He₃⁴⁺ as a symmetric line: a lower bound from the local energy of a Jastrow function, built term by term from a shortlist

Two electrons move around these fixed nuclei, with positions (x, y, z) in bohr:
  1: charge 2 at (0, 0, 0)
  2: charge 2 at (0, 0, 0.6)
  3: charge 2 at (0, 0, −0.6)
E is the ground-state energy. In atomic units, without the constant repulsion between the nuclei, H = −∇²/2 + V, where ∇ acts on the coordinates of both electrons, u is the distance between them, and V is 1/u plus the sum over electrons and nuclei of −(charge)/(distance). Write Δ for ∇².
A variational calculation with many Gaussians gives −14.709, a little above E (computed). The task is to prove a lower bound without a basis set.

Terms that are alike share a coefficient, and are written as sums:
  Σ is over all the nuclei
  Σ_A is over nucleus 1
  Σ_B is over nuclei 2 and 3
  Σ_L is over the pair (2, 3), 1.2 apart
Inside a sum, a is an electron's distance from the first nucleus and b from the second. So |∇a| = 1 and Δa = 2/a, and c = ∇a·∇b is the cosine of the angle between the directions to the two nuclei. Also r² = x² + y² + z². A term for one electron stands for its sum over both.
Terms for both electrons depend on u and, inside a sum, on the electrons' distances a₁ and a₂ from the nucleus, on Hylleraas's coordinates s = a₁ + a₂ and t = a₁ − a₂, and on the scalar product h of their positions measured from it. In those terms p = a₁a₂, and c is instead h/p, the cosine of the angle between the electrons. Then
  |∇s|² = 2, |∇t|² = 2, |∇u|² = 2, |∇h|² = (s² + t²)/2, ∇s·∇t = 0, ∇s·∇u = s(1 − c)/u, ∇s·∇h = sc, ∇t·∇u = t(1 + c)/u, ∇t·∇h = −tc, ∇u·∇h = −u, Δs = 2s/p, Δt = −2t/p, Δu = 4/u, Δh = 0.

The local energy of φ = exp(−S) is
  W = Hφ/φ = V + ΔS/2 − |∇S|²/2.
For any state ψ, integration by parts gives ⟨ψ|H − W|ψ⟩ = ∫|∇ψ − ψ∇φ/φ|²/2 ≥ 0, so E ≥ inf W (Barta's inequality). Here S must be finite inside the region. It may have cusps, but no kink across a surface, which would add a delta function to W. W is concave in the coefficients of S, so optimizing them is a convex problem with one constraint for each configuration, and only a few constraints are active. Adding a multiple of f to S changes W at the rate Δf/2 − ∇S·∇f. It can raise the best bound by at most its coefficient times the sum of these rates, weighted by the active constraints' Lagrange multipliers. Limits are for ε → 0⁺. Where W diverges, the constraint is that its leading coefficient is not negative, and the rates are those of that coefficient. The rates use the printed coefficients. Multipliers and optimized values are only computed. The multipliers add up to 1, apart from those where W diverges, and negligible ones are left out. “Proved” means that W ≥ the bound was verified for all configurations by interval arithmetic on boxes, with 1/r as a coordinate far away, and with each pole bounded through its coefficient. In six dimensions that is costly, so only the last S is proved. To keep it affordable, the optimization holds the coefficient of each pole at a nucleus above 0.024, and that of 1/u above 0.15. The proved bound is rounded down, and the gaps and the final percentage come from the printed energies.

Start with S = α Σ_A(a) + β Σ_B(a), a product of orbitals on all the nuclei. W's poles at the nuclei must not be negative, so α ≥ 2 and β ≥ 2. But far away all the ∇a are parallel, so |∇S|² tends to at least 72, and the best bound is only −36. S needs each cusp only near its own nucleus.

The first new term comes from a scan of logarithms and reciprocals of sums over the nuclei, with constants sized from the charges and the variational calculation. Every candidate in turn is added, with all the coefficients roughly optimized, and one is picked by how much of the gap to the computed E it closes, with a penalty for its length. The other candidates shown are sampled afterwards, favouring those that gain, but leaving out any that beat it or nearly tie.

Round 1. About 40 candidates are tried for a term γf, including these:
  f = ln(1.5 Σ_A(exp(−2a)) + Σ_B(exp(−2a))).
  f = ln(Σ(1/(2 + a)²)), for which, with m for the sum, ∇m = Σ((−2/(2 + a)³)∇a), Δm = Σ(6/(2 + a)⁴ − 4/(a(2 + a)³)) and Δf = Δm/m − |∇m|²/m².
  f = ln(0.7 Σ_A(exp(−4a)) + Σ_B(exp(−4a))).
With all the coefficients optimized again:
  f | best γ | bound
  ln(1.5 Σ_A(exp(−2a)) + Σ_B(exp(−2a))) | −1.3 | −15.5
  ln(Σ(1/(2 + a)²)) | −5.4 | −16.8
  ln(0.7 Σ_A(exp(−4a)) + Σ_B(exp(−4a))) | −0.42 | −16.2
Keep ln(1.5 Σ_A(exp(−2a)) + Σ_B(exp(−2a))), so that S = α Σ_A(a) + β Σ_B(a) + γ ln(1.5 Σ_A(exp(−2a)) + Σ_B(exp(−2a))).
Refined further, the optimum has γ ≈ −1.35, β ≈ 0.342 and α ≈ 0.101, and before rounding gives inf W ≈ −15.53 (computed), which leaves a gap of 0.82 to the computed E.
At the optimum, the active constraints are:
  (1) electron 1 at (−0.35, 0, 0.44), 0.38 from nucleus 2; electron 2 at (0.35, 0, −0.44), 0.38 from nucleus 3; u ≈ 1.1: multiplier 0.99
  (2) electron 1 at (−0.16, 0, 0.79), 0.25 from nucleus 2; electron 2 at (0.28, 0, −0.3), 0.41 from nuclei 1 and 3; u ≈ 1.2: multiplier 0.01
  (3) electron 1 at (ε, 0, 0), on nucleus 1; electron 2 at (5.7, 0, −0.7), 5.7 from nuclei 1 and 3; u ≈ 5.7: εW → α − 1.43γ − 2 (to three digits), multiplier 1

Later terms often gain nothing until others are there, so a larger search, which is not shown, first makes a shortlist. From about 210 simple terms, sized in the same way, it adds many to S, picking each to reduce the mean square of W's shortfall below a goal near the computed E. It then drops the least useful of them until nine are left, and repeats the adding and dropping twice more.
The later rounds go back to the S of round 1, and only decide in what order to add these terms, and when to stop. Each optimizes roughly with every unused one, then fully with the three that look best, and keeps the best of those. Their pairs are tried too, and the best pair is kept instead if it does clearly better and none of the three gains much alone. Only then are the pairs shown, without near-ties. A few other terms are drawn at random for comparison. They are never kept, and are left out if they nearly tie with the best of the three, or beat it.

Round 2. The shortlist has nine candidates for a term δf, and these look best:
  f = Σ(ln(2 + s + u)), Δf = Σ(4/(u(2 + s + u)) + 2s/(p(2 + s + u)) − 4/(2 + s + u)² − 2s(1 − c)/(u(2 + s + u)²)).
  f = u/(1 + u), Δf = 4/(u(1 + u)) − 8/(1 + u)² + 4u/(1 + u)³.
  f = Σ(u/(0.5 + s)), Δf = Σ(4/(u(0.5 + s)) − 2s(1 − c)/(u(0.5 + s)²) − 2su/(p(0.5 + s)²) + 4u/(0.5 + s)³).
Others, for comparison:
  f = Σ_A(u²/(1 + s + u)²), Δf = Σ_A(12/(1 + s + u)² − 8s(1 − c)/(1 + s + u)³ − 24u/(1 + s + u)³ − 4su²/(p(1 + s + u)³) + 12su(1 − c)/(1 + s + u)⁴ + 24u²/(1 + s + u)⁴).
  f = Σ_A(t²u/(2 + s)³), Δf = Σ_A(4t²(2 + c)/(u(2 + s)³) + 4u/(2 + s)³ − 4t²u/(p(2 + s)³) + 6st²(c − 1)/(u(2 + s)⁴) − 6st²u/(p(2 + s)⁴) + 24t²u/(2 + s)⁵).
  f = Σ_L(ln(a² + b²)), Δf = Σ_L(12/(a² + b²) − 4a²/(a² + b²)² − 4b²/(a² + b²)² − 8abc/(a² + b²)²).
With all the coefficients optimized again:
  f | rates at (1), (2), (3) | weighted sum | best δ | bound
  Σ(ln(2 + s + u)) | −2.6, −3.1, 0.074 | −2.5 | −0.22 | −15.29
  u/(1 + u) | −0.83, −0.87, 0 | −0.83 | −0.43 | −15.22
  Σ(u/(0.5 + s)) | −4.4, −4.8, −0.15 | −4.6 | −0.049 | −15.34
  Σ_A(u²/(1 + s + u)²) | −0.38, −0.37, −0.034 | −0.41 | −0.58 | −15.33
  Σ_A(t²u/(2 + s)³) | 0.074, −0.0038, −0.30 | −0.23 | no gain (meaning under about 1% of what is left to gain)
  Σ_L(ln(a² + b²)) | −1.5, −2.2, 0 | −1.5 | −0.017 | −15.51
Keep u/(1 + u), so that S = α Σ_A(a) + β Σ_B(a) + γ ln(1.5 Σ_A(exp(−2a)) + Σ_B(exp(−2a))) + δu/(1 + u).
Refined further, the optimum has δ ≈ −0.425, γ ≈ −1.4, β ≈ 0.355 and α ≈ 0.033, and before rounding gives inf W ≈ −15.22 (computed), which leaves a gap of 0.51.
At the optimum, the active constraints are:
  (1) electron 1 at (0.335, 0, 0.476), 0.36 from nucleus 2; electron 2 at (0.335, 0, −0.475), 0.36 from nucleus 3; u ≈ 0.95: multiplier 0.93
  (2) electron 1 at (0.14, 0, 0.02), 0.14 from nucleus 1; electron 2 at (0.75, 0, 0.82), 0.78 from nucleus 2; u ≈ 1.0: multiplier 0.07
  (3) electron 1 at (ε, 0, 0), on nucleus 1; electron 2 at (0.37, 0, 0.56), 0.37 from nucleus 2; u ≈ 0.67: εW → α − 1.43γ − 2 (to three digits), multiplier 0.7
  (4) electron 1 at (0.46, 0, 0), 0.46 from nucleus 1; electron 2 at (0.46 + 0.6ε, −0.5ε, −0.6ε), 0.46 from nucleus 1; u → 0: εW → 2.03δ + 1.02 (to three digits), multiplier 0.1

Round 3. The shortlist has eight candidates for a term ηf, and these look best:
  f = Σ_L(ln(0.5 + (a − b)²)), Δf = Σ_L(4(a − b)/(a(0.5 + (a − b)²)) − 4(a − b)/(b(0.5 + (a − b)²)) + 4(1 − c)/(0.5 + (a − b)²) + 8(a − b)²(c − 1)/(0.5 + (a − b)²)²).
  f = ln(Σ(1/(1 + a²))), for which, with m for the sum, ∇m = Σ((−2a/(1 + a²)²)∇a), Δm = Σ(8a²/(1 + a²)³ − 6/(1 + a²)²) and Δf = Δm/m − |∇m|²/m².
  f = Σ_B(t²/(1 + u)²), Δf = Σ_B(4/(1 + u)² − 4t²/(p(1 + u)²) − 8t²(2 + c)/(u(1 + u)³) + 12t²/(1 + u)⁴).
Others, for comparison:
  f = Σ_A(t²u/(1 + s)³), Δf = Σ_A(4t²(2 + c)/(u(1 + s)³) + 4u/(1 + s)³ − 4t²u/(p(1 + s)³) + 6st²(c − 1)/(u(1 + s)⁴) − 6st²u/(p(1 + s)⁴) + 24t²u/(1 + s)⁵).
  f = Σ_B(h²/(0.5 + s)⁴), Δf = Σ_B((s² + t²)/(0.5 + s)⁴ − 8h²s/(p(0.5 + s)⁵) − 16hsc/(0.5 + s)⁵ + 40h²/(0.5 + s)⁶).
With all the coefficients optimized again:
  f | rates at (1), (2), (3), (4) | weighted sum | best η | bound
  Σ_L(ln(0.5 + (a − b)²)) | −4.8, 6.7, 0, 0 | −4.0 | −0.020 | −15.18
  ln(Σ(1/(1 + a²))) | −0.39, 0.53, 0, 0 | −0.33 | −0.26 | −15.15
  Σ_B(t²/(1 + u)²) | −0.88, −1.5, 0, 0 | −0.92 | −0.028 | −15.20
  Σ_A(t²u/(1 + s)³) | 0.19, −0.79, −0.31, 0 | −0.096 | no gain
  Σ_B(h²/(0.5 + s)⁴) | 0.056, −0.021, 0, 0 | 0.051 | 0.17 | −15.21
Keep ln(Σ(1/(1 + a²))), so that S = α Σ_A(a) + β Σ_B(a) + γ ln(1.5 Σ_A(exp(−2a)) + Σ_B(exp(−2a))) + δu/(1 + u) + η ln(Σ(1/(1 + a²))).
Refined further, the optimum has η ≈ −0.255, δ ≈ −0.425, γ ≈ −1.37, β ≈ 0.246 and α ≈ 0.0678, and before rounding gives inf W ≈ −15.15 (computed), which leaves a gap of 0.44.
At the optimum, the active constraints are:
  (1) electron 1 at (0.27, 0, 0.49), 0.29 from nucleus 2; electron 2 at (0.27, 0, −0.49), 0.29 from nucleus 3; u ≈ 0.98: multiplier 0.55
  (2) electron 1 at (0.155, 0, 0), 0.16 from nucleus 1; electron 2 at (1.161, 0, −0.001), 1.2 from nucleus 1; u ≈ 1.0: multiplier 0.33
  (3) electron 1 at (0.71, 0, −0.1), 0.72 from nucleus 1; electron 2 at (−0.71, 0, 0.1), 0.72 from nucleus 1; u ≈ 1.4: multiplier 0.12
  (4) electron 1 at (0.46, 0, 0), 0.46 from nucleus 1; electron 2 at (0.46 + 0.6ε, −0.5ε, −0.6ε), 0.46 from nucleus 1; u → 0: εW → 2.03δ + 1.02 (to three digits), multiplier 0.11
  (5) electron 1 at (ε, 0, 0.6), on nucleus 2; electron 2 at (0.71, 0, −0.51), 0.72 from nucleus 3; u ≈ 1.3: εW → β − 1.3γ − 2 (to three digits), multiplier 0.055

Round 4. The shortlist has seven candidates for a term ζf, and these look best:
  f = ln(Σ(1/(0.2 + a)⁴)), for which, with m for the sum, ∇m = Σ((−4/(0.2 + a)⁵)∇a), Δm = Σ(20/(0.2 + a)⁶ − 8/(a(0.2 + a)⁵)) and Δf = Δm/m − |∇m|²/m².
  f = Σ_B(t²/(1 + u)²).
  f = Σ_B(t²/((0.5 + s)(0.5 + u))).
Others, for comparison:
  f = Σ_L(ln(a² + b²)).
  f = Σ_B(ln(0.1 + a)), Δf = Σ_B(2/(a(0.1 + a)) − 1/(0.1 + a)²).
  f = Σ_A(u³/(0.5 + s)³), Δf = Σ_A(24u/(0.5 + s)³ − 18su(1 − c)/(0.5 + s)⁴ − 6su³/(p(0.5 + s)⁴) + 24u³/(0.5 + s)⁵).
With all the coefficients optimized again:
  f | rates at (1), (2), (3), (4), (5) | weighted sum | best ζ | bound
  ln(Σ(1/(0.2 + a)⁴)) | 3.7, −17, 19, 0, −20 | −2.4 | −0.0063 | −15.14
  Σ_B(t²/(1 + u)²) | −1.6, −1.8, 0.69, 0, −0.49 | −1.4 | −0.039 | −15.12
  Σ_B(t²/((0.5 + s)(0.5 + u))) | −1.8, −1.5, 0.89, 0, −1.1 | −1.4 | −0.032 | −15.13
  Σ_L(ln(a² + b²)) | −0.28, 2.0, −5.7, 0, 0 | −0.18 | no gain
  Σ_B(ln(0.1 + a)) | 0.46, −2.6, −6.7, 0, 10 | −0.86 | no gain
  Σ_A(u³/(0.5 + s)³) | 0.41, 1.7, −2.1, 0, 0 | 0.53 | no gain
Some pairs, as ζf + κg:
  f | g | best ζ, κ | bound
  Σ_B(t²/(1 + u)²) | Σ_B(t²/((0.5 + s)(0.5 + u))) | −0.063, 0.017 | −15.12
  Σ_B(t²/(1 + u)²) | ln(Σ(1/(0.2 + a)⁴)) | −0.11, −0.0089 | −15.07
Keep Σ_B(t²/(1 + u)²) and ln(Σ(1/(0.2 + a)⁴)), so that S = α Σ_A(a) + β Σ_B(a) + γ ln(1.5 Σ_A(exp(−2a)) + Σ_B(exp(−2a))) + δu/(1 + u) + η ln(Σ(1/(1 + a²))) + ζ Σ_B(t²/(1 + u)²) + κ ln(Σ(1/(0.2 + a)⁴)).
Refined further, the optimum has κ ≈ −0.00859, ζ ≈ −0.104, η ≈ −0.464, δ ≈ −0.425, γ ≈ −1.28, β ≈ 0.195 and α ≈ 0.0572, and before rounding gives inf W ≈ −15.07 (computed), which leaves a gap of 0.36.
At the optimum, the active constraints with the largest multipliers, apart from those where W diverges, are:
  (1) electron 1 at (−0.28, 0, 0.32), 0.40 from nucleus 2; electron 2 at (0.54, 0, −0.42), 0.57 from nucleus 3; u ≈ 1.1: multiplier 0.775
  (2) electron 1 at (0.11, 0, 0), 0.11 from nucleus 1; electron 2 at (0.82, 0, 0), 0.82 from nucleus 1; u ≈ 0.71: multiplier 0.16
  (3) electron 1 at (0, 0, 0.72), 0.12 from nucleus 2; electron 2 at (0, 0, −0.72), 0.12 from nucleus 3; u ≈ 1.4: multiplier 0.05
  (4) electron 1 at (0.57, 0, −0.27), 0.63 from nucleus 1; electron 2 at (−0.57, 0, 0.27), 0.63 from nucleus 1; u ≈ 1.3: multiplier 0.01

Round 5. The shortlist has five candidates for a term νf, and these look best:
  f = Σ(ln(2 + s + u)).
  f = Σ_L(ln(0.5 + (a − b)²)).
  f = Σ(u/(0.5 + s)).
With all the coefficients optimized again:
  f | best ν | bound
  Σ(ln(2 + s + u)) | −0.093 | −15.01
  Σ_L(ln(0.5 + (a − b)²)) | no gain
  Σ(u/(0.5 + s)) | −0.040 | −15.04
Keep Σ(ln(2 + s + u)), so that S = α Σ_A(a) + β Σ_B(a) + γ ln(1.5 Σ_A(exp(−2a)) + Σ_B(exp(−2a))) + δu/(1 + u) + η ln(Σ(1/(1 + a²))) + ζ Σ_B(t²/(1 + u)²) + κ ln(Σ(1/(0.2 + a)⁴)) + ν Σ(ln(2 + s + u)).
Refined further, the optimum has ν ≈ −0.0942, κ ≈ −0.0113, ζ ≈ −0.105, η ≈ −0.45, δ ≈ −0.296, γ ≈ −1.26, β ≈ 0.233 and α ≈ 0.124, and before rounding gives inf W ≈ −15.01 (computed), which leaves a gap of 0.30.
At the optimum, the active constraints are:
  (1) electron 1 at (−0.61, 0, 0.31), 0.68 from nuclei 1 and 2; electron 2 at (0.61, 0, −0.31), 0.68 from nuclei 1 and 3; u ≈ 1.4: multiplier 0.38
  (2) electron 1 at (0.08, 0, 0.13), 0.15 from nucleus 1; electron 2 at (0.19, 0, 0.59), 0.19 from nucleus 2; u ≈ 0.47: multiplier 0.27
  (3) electron 1 at (0.33, 0, 0.47), 0.35 from nucleus 2; electron 2 at (0.33, 0, −0.47), 0.35 from nucleus 3; u ≈ 0.94: multiplier 0.2
  (4) electron 1 at (0.17, 0, 0), 0.17 from nucleus 1; electron 2 at (0.81, 0, 0), 0.81 from nucleus 1; u ≈ 0.64: multiplier 0.08
  (5) electron 1 at (0.11, 0, 0.73), 0.17 from nucleus 2; electron 2 at (0.41, 0, −0.42), 0.45 from nucleus 3; u ≈ 1.2: multiplier 0.04
  (6) electron 1 at (−0.19, 0, 0.34), 0.32 from nucleus 2; electron 2 at (0.19, 0, −0.34), 0.32 from nucleus 3; u ≈ 0.78: multiplier 0.03

Round 6. The shortlist has four candidates for a term τf, and these look best:
  f = Σ_B(t²/((0.5 + s)(0.5 + u))).
  f = Σ_A(t²u/(0.5 + s)³), Δf = Σ_A(4t²(2 + c)/(u(0.5 + s)³) + 4u/(0.5 + s)³ − 4t²u/(p(0.5 + s)³) + 6st²(c − 1)/(u(0.5 + s)⁴) − 6st²u/(p(0.5 + s)⁴) + 24t²u/(0.5 + s)⁵).
  f = Σ(u/(0.5 + s)).
Others, for comparison:
  f = Σ_B(u²/(2 + s)), Δf = Σ_B(12/(2 + s) − 4s(1 − c)/(2 + s)² − 2su²/(p(2 + s)²) + 4u²/(2 + s)³).
  f = Σ_B(t²/(1 + s + u)), Δf = Σ_B(4/(1 + s + u) − 4t²/(p(1 + s + u)) − 4t²(2 + c)/(u(1 + s + u)²) − 2st²/(p(1 + s + u)²) + 4st²(1 − c)/(u(1 + s + u)³) + 8t²/(1 + s + u)³).
With all the coefficients optimized again:
  f | rates at (1), (2), (3), (4), (5), (6) | weighted sum | best τ | bound
  Σ_B(t²/((0.5 + s)(0.5 + u))) | 1.1, 0.93, −0.74, −0.39, −1.3, −2.1 | 0.37 | 0.11 | −14.99
  Σ_A(t²u/(0.5 + s)³) | 0.42, 0.65, 0.42, 0.41, 0.35, 0.74 | 0.49 | 0.098 | −14.98
  Σ(u/(0.5 + s)) | −4.1, 5.9, 0.65, 4.4, −3.0, −3.0 | 0.31 | 0.11 | −15.00
  Σ_B(u²/(2 + s)) | −5.0, 3.6, 1.3, 3.0, −2.2, 0.75 | −0.49 | −0.019 | −15.01
  Σ_B(t²/(1 + s + u)) | 0.92, 1.1, −0.51, −0.026, −1.7, −1.3 | 0.44 | 0.055 | −15.00
Keep Σ_A(t²u/(0.5 + s)³), so that S = α Σ_A(a) + β Σ_B(a) + γ ln(1.5 Σ_A(exp(−2a)) + Σ_B(exp(−2a))) + δu/(1 + u) + η ln(Σ(1/(1 + a²))) + ζ Σ_B(t²/(1 + u)²) + κ ln(Σ(1/(0.2 + a)⁴)) + ν Σ(ln(2 + s + u)) + τ Σ_A(t²u/(0.5 + s)³).
Refined further, the optimum has τ ≈ 0.0977, ν ≈ −0.114, κ ≈ −0.0108, ζ ≈ −0.138, η ≈ −0.455, δ ≈ −0.297, γ ≈ −1.27, β ≈ 0.218 and α ≈ 0.14, and before rounding gives inf W ≈ −14.977 (computed), which leaves a gap of 0.27.
At the optimum, the active constraints are:
  (1) electron 1 at (0.22, 0.41, 0.47), 0.48 from nucleus 2; electron 2 at (0.47, 0, −0.47), 0.49 from nucleus 3; u ≈ 1.1: multiplier 0.531
  (2) electron 1 at (−0.12, 0, 0.29), 0.31 from nucleus 1; electron 2 at (0.71, 0, −0.53), 0.71 from nucleus 3; u ≈ 1.2: multiplier 0.23
  (3) electron 1 at (0.066, 0, 0.135), 0.15 from nucleus 1; electron 2 at (0.194, 0, 0.594), 0.19 from nucleus 2; u ≈ 0.48: multiplier 0.23
  (4) electron 1 at (0.66, 0, −0.3), 0.72 from nuclei 1 and 3; electron 2 at (−0.66, 0, 0.3), 0.72 from nuclei 1 and 2; u ≈ 1.4: multiplier 0.009
  (5) electron 1 at (ε, 0, 0), on nucleus 1; electron 2 at (0.25, 0, 1.03), 0.50 from nucleus 2; u ≈ 1.1: εW → α − 1.43γ − 19.8κ + 0.243ν − 1.2τ − 2 (to three digits), multiplier 0.15
  (6) electron 1 at (ε², 0, 0.6), on nucleus 2; electron 2 at (0.9ε, 0, 0.6 − 0.5ε), on nucleus 2; u → 0: ε²W → β − 1.3γ − 19.9κ + 0.5ν − 2 (to three digits), multiplier 0.17

Round 7. The shortlist has three candidates for a term ξf, including these:
  f = Σ_B(t²/((0.5 + s)(0.5 + u))).
  f = Σ_L(ln(0.5 + (a − b)²)).
Others, for comparison:
  f = Σ_B(t⁴/(1 + s)⁴), Δf = Σ_B(24t²/(1 + s)⁴ − 8t⁴/(p(1 + s)⁴) − 8st⁴/(p(1 + s)⁵) + 40t⁴/(1 + s)⁶).
  f = Σ_B(t⁴/(0.5 + s)⁴), Δf = Σ_B(24t²/(0.5 + s)⁴ − 8t⁴/(p(0.5 + s)⁴) − 8st⁴/(p(0.5 + s)⁵) + 40t⁴/(0.5 + s)⁶).
  f = Σ_A(t²/((1 + s)²(1 + u))), Δf = Σ_A(4/((1 + s)²(1 + u)) − 4t²/(p(1 + s)²(1 + u)) − 4t²(2 + c)/(u(1 + s)²(1 + u)²) + 4t²/((1 + s)²(1 + u)³) − 4st²/(p(1 + s)³(1 + u)) + 4st²(1 − c)/(u(1 + s)³(1 + u)²) + 12t²/((1 + s)⁴(1 + u))).
  f = ln(0.7 Σ_A(exp(−4a)) + Σ_B(exp(−4a))).
One more from the shortlist is left out, because its weighted sum of rates is unreliable.
With all the coefficients optimized again:
  f | rates at (1), (2), (3), (4), (5), (6) | weighted sum | best ξ | bound
  Σ_B(t²/((0.5 + s)(0.5 + u))) | 0.80, −1.4, 1.2, 1.0, 0, 0 | 0.39 | 0.18 | −14.939
  Σ_L(ln(0.5 + (a − b)²)) | −2.3, −3.7, −4.1, 1.8, 0, −1.2 | −3.2 | −0.0076 | −14.967
  Σ_B(t⁴/(1 + s)⁴) | 0.22, −0.15, 0.16, 0.058, 0, 0 | 0.12 | 0.13 | −14.964
  Σ_B(t⁴/(0.5 + s)⁴) | 0.56, −0.30, 0.58, 0.13, 0, 0 | 0.36 | 0.062 | −14.961
  Σ_A(t²/((1 + s)²(1 + u))) | 0.18, −0.13, −1.1, 0.14, −0.37, 0 | −0.24 | −0.21 | −14.947
  ln(0.7 Σ_A(exp(−4a)) + Σ_B(exp(−4a))) | 7.7, 3.4, −19, 14, −3.2, −3.7 | −0.48 | −0.019 | −14.973
Keep Σ_B(t²/((0.5 + s)(0.5 + u))), so that S = α Σ_A(a) + β Σ_B(a) + γ ln(1.5 Σ_A(exp(−2a)) + Σ_B(exp(−2a))) + δu/(1 + u) + η ln(Σ(1/(1 + a²))) + ζ Σ_B(t²/(1 + u)²) + κ ln(Σ(1/(0.2 + a)⁴)) + ν Σ(ln(2 + s + u)) + τ Σ_A(t²u/(0.5 + s)³) + ξ Σ_B(t²/((0.5 + s)(0.5 + u))).
Refined further, the optimum has ξ ≈ 0.174, τ ≈ 0.126, ν ≈ −0.206, κ ≈ −0.0127, ζ ≈ −0.388, η ≈ −0.342, δ ≈ −0.144, γ ≈ −1.25, β ≈ 0.296 and α ≈ 0.189, and before rounding gives inf W ≈ −14.939 (computed), which leaves a gap of 0.23.
At the optimum, the active constraints with the largest multipliers, apart from those where W diverges, are:
  (1) electron 1 at (0.14, 0.44, 0.42), 0.50 from nucleus 2; electron 2 at (0.47, 0, −0.42), 0.50 from nucleus 3; u ≈ 1.0: multiplier 0.53
  (2) electron 1 at (−0.08, 0, 0.3), 0.31 from nuclei 1 and 2; electron 2 at (0.59, 0, −0.36), 0.64 from nucleus 3; u ≈ 0.94: multiplier 0.15
  (3) electron 1 at (0.145, 0, 0), 0.15 from nucleus 1; electron 2 at (0.589, 0, 0), 0.59 from nucleus 1; u ≈ 0.44: multiplier 0.12
  (4) electron 1 at (0.06, 0, 0.5), 0.12 from nucleus 2; electron 2 at (0.05, 0, 0.18), 0.19 from nucleus 1; u ≈ 0.32: multiplier 0.07

Round 8. The shortlist has two candidates for a term θf:
  f = Σ_L(ln(0.5 + (a − b)²)).
  f = Σ(u/(0.5 + s)).
Others, for comparison:
  f = Σ_L((a − b)²/(a + b)²), Δf = Σ_L(4(a − b)/(a(a + b)²) − 4(a − b)/(b(a + b)²) + 4(1 − c)/(a + b)² − 4(a − b)²/(a(a + b)³) − 4(a − b)²/(b(a + b)³) + 12(1 + c)(a − b)²/(a + b)⁴).
  f = Σ_B(a²/(1 + a)), Δf = Σ_B(6/(1 + a) − 6a/(1 + a)² + 2a²/(1 + a)³).
With all the coefficients optimized again:
  f | best θ | bound
  Σ_L(ln(0.5 + (a − b)²)) | −0.0039 | −14.935
  Σ(u/(0.5 + s)) | 0.058 | −14.918
  Σ_L((a − b)²/(a + b)²) | no gain
  Σ_B(a²/(1 + a)) | 0.11 | −14.930
One pair, as θf + ωg:
  f | g | best θ, ω | bound
  Σ(u/(0.5 + s)) | Σ_L(ln(0.5 + (a − b)²)) | 0.084, −0.0083 | −14.900
Keep Σ(u/(0.5 + s)) and Σ_L(ln(0.5 + (a − b)²)), so that S = α Σ_A(a) + β Σ_B(a) + γ ln(1.5 Σ_A(exp(−2a)) + Σ_B(exp(−2a))) + δu/(1 + u) + η ln(Σ(1/(1 + a²))) + ζ Σ_B(t²/(1 + u)²) + κ ln(Σ(1/(0.2 + a)⁴)) + ν Σ(ln(2 + s + u)) + τ Σ_A(t²u/(0.5 + s)³) + ξ Σ_B(t²/((0.5 + s)(0.5 + u))) + θ Σ(u/(0.5 + s)) + ω Σ_L(ln(0.5 + (a − b)²)).
Refined further, the optimum has ω ≈ −0.00836, θ ≈ 0.0832, ξ ≈ 0.142, τ ≈ 0.143, ν ≈ −0.365, κ ≈ −0.0117, ζ ≈ −0.328, η ≈ −0.247, δ ≈ −0.211, γ ≈ −1.28, β ≈ 0.354 and α ≈ 0.275, and before rounding gives inf W ≈ −14.9 (computed), which leaves a gap of 0.19.

With the coefficients rounded one at a time, optimizing the rest again, and with room left for the interval arithmetic,
  S = 0.271 Σ_A(a) + 0.356 Σ_B(a) − 1.27 ln(1.5 Σ_A(exp(−2a)) + Σ_B(exp(−2a))) − 0.2u/(1 + u) − 0.25 ln(Σ(1/(1 + a²))) − 0.33 Σ_B(t²/(1 + u)²) − 0.012 ln(Σ(1/(0.2 + a)⁴)) − 0.36 Σ(ln(2 + s + u)) + 0.14 Σ_A(t²u/(0.5 + s)³) + 0.14 Σ_B(t²/((0.5 + s)(0.5 + u))) + 0.08 Σ(u/(0.5 + s)) − 0.008 Σ_L(ln(0.5 + (a − b)²))
is proved to give E ≥ −14.92. Without the electrons' repulsion the energy would be −16.306 (computed), so the bound recovers about 87% of what the repulsion adds.